Bazley's projection for a perturbed oscillator in three dimensions

(a) A particle in three dimensions has H = −∇² + V with V = V₀ + P, V₀ = r²/4 and P = 4/(r² + 4) (ħ²/2m = 1). E₀ is its lowest energy with angular momentum ℓ = 1. Bound E₀ from below using only matrix elements of 1/P.
(b) As in (a), with ℓ = 2.

Bounds are rounded outwards (lower ones down, upper ones up). Gaps and percentages come from the rounded numbers as printed.

(a) Writing ψ = rYf(r), with Y a spherical harmonic, makes f a radial function in 5 dimensions, with ∇²f = f″ + 4f′/r and weight r⁴.

With V₀ alone the levels are eₙ = (1/2)(4n + 5), so E₀ ≥ 5/2. As P > 0, Cauchy–Schwarz gives P ≥ Σ|φᵢ⟩(M⁻¹)ᵢⱼ⟨φⱼ| over the first few eigenfunctions, with Mᵢⱼ = (φᵢ, φⱼ/P). This leaves all other levels unmoved. Here 1/P = r²/4 + 1. In units of ‖φ₀‖², integrals are averages over e^(−r²/2), with ⟨rⁿ⁺²⟩/⟨rⁿ⟩ = n + 5.

Start with φ₀ = e^(−r²/4):
  M₀₀ = ⟨1 + r²/4⟩ = 1 + 5/4 = 9/4
The lowest level moves to 5/2 + 4/9 = 53/18, which is under e₁ = 9/2 and so bounds E₀.

Add φ₁ = (1 − r²/5)e^(−r²/4), of energy 9/2 and squared norm 2/5:
  M₀₁ = ⟨1 + r²/20 − r⁴/20⟩ = 1 + 1/4 − 7/4 = −1/2
  M₁₁ = ⟨1 − 3r²/20 − 3r⁴/50 + r⁶/100⟩ = 1 − 3/4 − 21/10 + 63/20 = 13/10
On this span the operator is diag(e) + M⁻¹diag(‖φ‖²) = [[639/214, 8/107], [20/107, 1035/214]]. Its characteristic equation 428E² − 3348E + 6175 = 0 has no root below 2.9784, which is under e₂ = 13/2 and so bounds E₀.

Add φ₂ = (1 − 2r²/5 + r⁴/35)e^(−r²/4), of energy 13/2 and squared norm 8/35:
  M₀₂ = ⟨1 − 3r²/20 − r⁴/14 + r⁶/140⟩ = 1 − 3/4 − 5/2 + 9/4 = 0
  M₁₂ = ⟨1 − 7r²/20 − 29r⁴/700 + 3r⁶/140 − r⁸/700⟩ = 1 − 7/4 − 29/20 + 27/4 − 99/20 = −2/5
  M₂₂ = ⟨1 − 11r²/20 + 3r⁴/175 + 11r⁶/350 − 6r⁸/1225 + r¹⁰/4900⟩ = 1 − 11/4 + 3/5 + 99/10 − 594/35 + 1287/140 = 34/35
On this span the operator is diag(e) + M⁻¹diag(‖φ‖²) = [[9379/3134, 136/1567, 32/1567], [340/1567, 15327/3134, 144/1567], [140/1567, 252/1567, 21227/3134]]. Its characteristic equation 12536E³ − 183732E² + 852378E − 1240447 = 0 has no root below 2.98248, which is under e₃ = 17/2 and so bounds E₀.

Upper bound. Take f = (4 + r²)φ with φ = e^(−r²/3), where the prefactor cancels the denominator of P. Averaging over the normalized φ², ⟨rⁿ⁺²⟩/⟨rⁿ⟩ = 3(n + 5)/4, so ⟨r²⟩ = 15/4, ⟨r⁴⟩ = 315/16 and ⟨r⁶⟩ = 8505/64. Then
  norm = ⟨r⁴ + 8r² + 16⟩ = 315/16 + 30 + 16 = 1051/16
  kinetic = ⟨4r⁶/9 + 8r⁴/9 + 4r²/9⟩ = 945/16 + 35/2 + 5/3 = 3755/48
  potential = ⟨r⁶/4 + 2r⁴ + 8r² + 16⟩ = 8505/256 + 315/8 + 30 + 16 = 30361/256
and E₀ ≤ (3755/48 + 30361/256)/(1051/16) < 2.99642.

So 2.98248 ≤ E₀ ≤ 2.99642, a gap of 2.9% of the shift that P causes (0.483). Numerically (uncertified) E₀ ≈ 2.983450. On the same scale the lower bounds 2.50000, 2.94444, 2.97840 and 2.98248 miss it by 100%, 8.1%, 1.0% and 0.20%, and the upper by 2.7%.

(b) Writing ψ = r²Yf(r), with Y a spherical harmonic, makes f a radial function in 7 dimensions, with ∇²f = f″ + 6f′/r and weight r⁶.

With V₀ alone the levels are eₙ = (1/2)(4n + 7), so E₀ ≥ 7/2. Here 1/P = r²/4 + 1. In units of ‖φ₀‖², integrals are averages over e^(−r²/2), with ⟨rⁿ⁺²⟩/⟨rⁿ⟩ = n + 7.

Start with φ₀ = e^(−r²/4):
  M₀₀ = ⟨1 + r²/4⟩ = 1 + 7/4 = 11/4
The lowest level moves to 7/2 + 4/11 = 85/22, which is under e₁ = 11/2 and so bounds E₀.

Add φ₁ = (1 − r²/7)e^(−r²/4), of energy 11/2 and squared norm 2/7:
  M₀₁ = ⟨1 + 3r²/28 − r⁴/28⟩ = 1 + 3/4 − 9/4 = −1/2
  M₁₁ = ⟨1 − r²/28 − 5r⁴/98 + r⁶/196⟩ = 1 − 1/4 − 45/14 + 99/28 = 15/14
On this span the operator is diag(e) + M⁻¹diag(‖φ‖²) = [[1177/302, 8/151], [28/151, 1749/302]]. Its characteristic equation 604E² − 5852E + 13627 = 0 has no root below 3.8921, which is under e₂ = 15/2 and so bounds E₀.

Add φ₂ = (1 − 2r²/7 + r⁴/63)e^(−r²/4), of energy 15/2 and squared norm 8/63:
  M₀₂ = ⟨1 − r²/28 − r⁴/18 + r⁶/252⟩ = 1 − 1/4 − 7/2 + 11/4 = 0
  M₁₂ = ⟨1 − 5r²/28 − 89r⁴/1764 + r⁶/84 − r⁸/1764⟩ = 1 − 5/4 − 89/28 + 33/4 − 143/28 = −2/7
  M₂₂ = ⟨1 − 9r²/28 − 13r⁴/441 + 17r⁶/882 − 8r⁸/3969 + r¹⁰/15876⟩ = 1 − 9/4 − 13/7 + 187/14 − 1144/63 + 715/84 = 38/63
On this span the operator is diag(e) + M⁻¹diag(‖φ‖²) = [[19303/4946, 152/2473, 32/2473], [532/2473, 28875/4946, 176/2473], [252/2473, 396/2473, 38303/4946]]. Its characteristic equation 19784E³ − 345924E² + 1942662E − 3487811 = 0 has no root below 3.8957, which is under e₃ = 19/2 and so bounds E₀.

Upper bound. Take f = (4 + r²)φ with φ = e^(−r²/3), where the prefactor cancels the denominator of P. Averaging over the normalized φ², ⟨rⁿ⁺²⟩/⟨rⁿ⟩ = 3(n + 7)/4, so ⟨r²⟩ = 21/4, ⟨r⁴⟩ = 567/16 and ⟨r⁶⟩ = 18711/64. Then
  norm = ⟨r⁴ + 8r² + 16⟩ = 567/16 + 42 + 16 = 1495/16
  kinetic = ⟨4r⁶/9 + 8r⁴/9 + 4r²/9⟩ = 2079/16 + 63/2 + 7/3 = 7861/48
  potential = ⟨r⁶/4 + 2r⁴ + 8r² + 16⟩ = 18711/256 + 567/8 + 42 + 16 = 51703/256
and E₀ ≤ (7861/48 + 51703/256)/(1495/16) = 56177/14352 < 3.9143.

So 3.8957 ≤ E₀ ≤ 3.9143, a gap of 4.7% of the shift that P causes (0.397). Numerically (uncertified) E₀ ≈ 3.89657. On the same scale the lower bounds 3.5000, 3.8636, 3.8921 and 3.8957 miss it by 100%, 8.3%, 1.1% and 0.22%, and the upper by 4.5%.